Exactly solvable pieces for the spin-1 Heisenberg model on a modulated triangular lattice, J = (1, 2/3)

Spins 1 sit on an infinite triangular lattice with a periodic pattern of couplings. Its 2D cell has three sites (A1 to A3), and A2(1,0) is A2 shifted by (1,0) cells. Each cell's nine bonds form two symmetry classes:
class 1, J₁ = 1: A1–A2, A1–A3, A2–A3 (making triangles)
class 2, J₂ = 2/3: A1–A2(1,0), A1–A2(1,−1), A1–A3(0,−1), A1–A3(1,−1), A2–A3(−1,0), A2–A3(0,−1) (making a connected net)
H = Σ J Sᵢ·Sⱼ counts each bond once, with ħ = 1. Bound the ground-state energy per site, e.

Decimal bounds are rounded outwards (lower ones down, upper ones up). Gaps and percentages come from the printed numbers.

Let cₖ be the mean of ⟨S·S⟩ over class k. The classes have 1 and 2 bonds per site, so e = c₁ + (4/3)c₂. An operator inequality on a small piece, averaged over its symmetry copies, constrains c₁ and c₂ in any state. Minimizing e under such constraints gives a lower bound. A piece's sites are numbered as listed, and a sum of spins shares its letter with its quantum number.

Single bonds allow −2 ≤ c₁, c₂ ≤ 1, so e ≥ −14/3, with the optimum c = (−2, −2).

Stars.
(a) On the four-arm star {A1, A2, A3, A2(1,0), A3(0,−1)}, K = S₂+S₃+S₄+S₅ and T = S₁+K give S₁·K = (1/2)T(T+1) − (1/2)K(K+1) − 1, with minimum −5 at (K, T) = (4, 3) (next −4 at (3, 2), then −3 at (2, 1)). Its bonds 1–2, 1–3 (class 1) and 1–4, 1–5 (class 2) give 2c₁ + 2c₂ ≥ −5, which the last optimum's −8 violates.
(b) On the six-arm star {A1, A2, A3, A2(1,0), A3(0,−1), A2(1,−1), A3(1,−1)}, K = S₂+…+S₇ and T = S₁+K give S₁·K = (1/2)T(T+1) − (1/2)K(K+1) − 1, with minimum −7 at (K, T) = (6, 5) (next −6 at (5, 4), then −5 at (4, 3)). Its bonds 1–2, 1–3 (class 1) and 1–4, 1–5, 1–6, 1–7 (class 2) give 2c₁ + 4c₂ ≥ −7, which the last optimum's −12 violates.
By (a) and (b), e = (1/3)(2c₁ + 2c₂) + (1/6)(2c₁ + 4c₂) ≥ −5/3 − 7/6 = −17/6, now at c = (−3/2, −1).

Simplices.
(c) On the triangle {A1, A3, A2(1,0)}, T = S₁+S₂+S₃ gives S₁·S₂ + S₁·S₃ + S₂·S₃ = (1/2)T(T+1) − 3, with minimum −3 at T = 0 (next −2 at 1, then 0 at 2). Its bonds 1–2 (class 1) and 1–3, 2–3 (class 2) give c₁ + 2c₂ ≥ −3, which the last optimum's −7/2 violates.
(d) The triangle {A1, A2, A3} has the levels of (c). Its three bonds of class 1 give 3c₁ ≥ −3, which the last optimum's −9/2 violates.
By (c) and (d), e = (2/3)(c₁ + 2c₂) + (1/9)(3c₁) ≥ −2 − 1/3 = −7/3, now at c = (−1, −1).

Complete multipartite pieces gain nothing, as c = (−1, −1) still satisfies both inequalities kept for these pieces: 2c₁ + 2c₂ ≥ −6, from equal weights on the square {A1, A2, A3, A3(0,−1)} (opposite corners first); and c₁ + 3c₂ ≥ −6, from equal weights on the square {A1, A1(1,0), A2(1,0), A3(1,−1)} (opposite corners first).

Pieces with weighted inner bonds.
(e) On the bow tie {A1, A2, A3, A2(1,−1), A3(1,−1)}, K = S₂+S₃, L = S₄+S₅, M = K+L and T = S₁+M give 2S₁·M + S₄·S₅ + S₂·S₃ = T(T+1) − M(M+1) + (1/2)L(L+1) + (1/2)K(K+1) − 6, with minimum −8 at (K, L, M, T) = (1, 1, 2, 1), (1, 2, 3, 2) and (2, 2, 4, 3) (next −7 at (0, 1, 1, 0) and (0, 2, 2, 1)), up to swapping like groups of sites. Its bonds 1–2, 1–3, 2–3, 4–5 (class 1) and 1–4, 1–5 (class 2), counted with their weights, give 6c₁ + 4c₂ ≥ −8, which the last optimum's −10 violates.
(f) On the three-triangle windmill {A1, A2, A3, A2(1,0), A3(1,−1), A3(0,−1), A2(1,−1)}, K = S₂+S₃, L = S₄+S₅, M = S₆+S₇, N = K+L+M and T = S₁+N give 2S₁·N + S₆·S₇ + S₄·S₅ + S₂·S₃ = T(T+1) − N(N+1) + (1/2)M(M+1) + (1/2)L(L+1) + (1/2)K(K+1) − 8, with minimum −11 at (K, L, M, N, T) = (1, 1, 1, 3, 2), (1, 1, 2, 4, 3), (1, 2, 2, 5, 4) and (2, 2, 2, 6, 5) (next −10), up to swapping like groups of sites. Its bonds 1–2, 1–3, 2–3 (class 1) and 1–4, 1–5, 1–6, 1–7, 4–5, 6–7 (class 2), counted with their weights, give 5c₁ + 10c₂ ≥ −11, which the last optimum's −15 violates.
By (e) and (f), e = (1/12)(6c₁ + 4c₂) + (1/10)(5c₁ + 10c₂) ≥ −2/3 − 11/10 = −53/30, now at c = (−9/10, −13/20).

Trial states give upper bounds.
Point the spins in a plane, with A1 at 0°, A2 at 120°, A3 at 240° in every cell. Then c₁ = cos 120° and c₂ = cos 120°, so e ≤ −7/6 < −1.1666.
Put A3 down and A1 and A2 up in every cell. Then 2 of 3 and 4 of 6 bonds are antiparallel, so c = (−1/3, −1/3) and e ≤ −7/9 < −0.7777.
On each antiparallel bond, with i up and j down, now apply exp(−2iθ SˣᵢSʸⱼ), and write s = sin θ, u = cos θ. These gates commute, and a partner of spin S shortens a site's mean spin by u^(2S). Summing 2S over a site's partners gives m = 6 (A1, A2) and 12 (A3). With g = uᵐ⁻¹, a gated bond's ⟨S·S⟩ is multiplied by gᵢgⱼ + s(gᵢ + gⱼ), and any other's by u^(2S) for each partner that its ends don't share:
  c₁ = (1/3)u⁴ − (2/3)u¹⁶ − (2/3)su⁵ − (2/3)su¹¹
  c₂ = (1/3)u⁴ − (2/3)u¹⁶ − (2/3)su⁵ − (2/3)su¹¹
At s = 0.13, c ≈ (−0.42149, −0.42149) and e ≤ −0.9834.
Or isolate the triangle {A1, A2, A3}, repeated in every cell. Rotation-averaged ground states make all other bonds vanish. On {A1, A2, A3}, the levels are those of (c). So e ≤ (−3)/3 = −1.

Each row keeps the pieces above it, except in the last column. Gaps run from the exact fractions above to the −7/6 of the coplanar state, relative to its magnitude.
pieces added | inequalities kept for these pieces (the strongest for each left side) | e ≥ | gap | e ≥ from these and single bonds
single bonds | 4 | −4.6667 | 300% | −4.6667
stars | 6 | −2.8334 | 143% | −2.8334
simplices | 3 | −2.3334 | 100% | −2.3334
complete multipartite pieces | 2 | −2.3334 | 100% | −3.5000
pieces with weighted inner bonds | 54 | −1.7667 | 51% | −1.7667
The last column also rests on:
  for complete multipartite pieces, e = (5/12)(2c₁ + 2c₂) + (1/6)(c₁ + 3c₂) ≥ −5/2 − 1 = −7/2
Of the inequalities kept in all rows together, 57 aren't printed above, as no bound in the table needs them.

So −1.7667 ≤ e ≤ −1.1666. The coplanar state, with c = (−1/2, −1/2), leaves slack 3 in (e) and 7/2 in (f). Multiplied by 1/12 and 1/10, that is 42% and 58% of the gap of 3/5. With e ≤ −7/6, single bonds and the lettered inequalities force −1.000 ≤ c₁ ≤ 0.900; −1.550 ≤ c₂ ≤ −0.125.

Varying J₂ alone also uses:
  10c₂ ≥ −8, from weights 2 (1–2, 1–3, 1–4, 1–5) and 1 (2–3, 4–5) on the bow tie {A1, A2(1,0), A3(1,−1), A3(0,−1), A2(1,−1)}
The bound is then a broken line:
J₂ | optimal c | e ≥
0 to 1/3 | (−1, −1/2) | −1 − J₂
1/3 to 1 | (−9/10, −13/20) | −9/10 − (13/10)J₂
1 to 2 | (−3/5, −4/5) | −3/5 − (8/5)J₂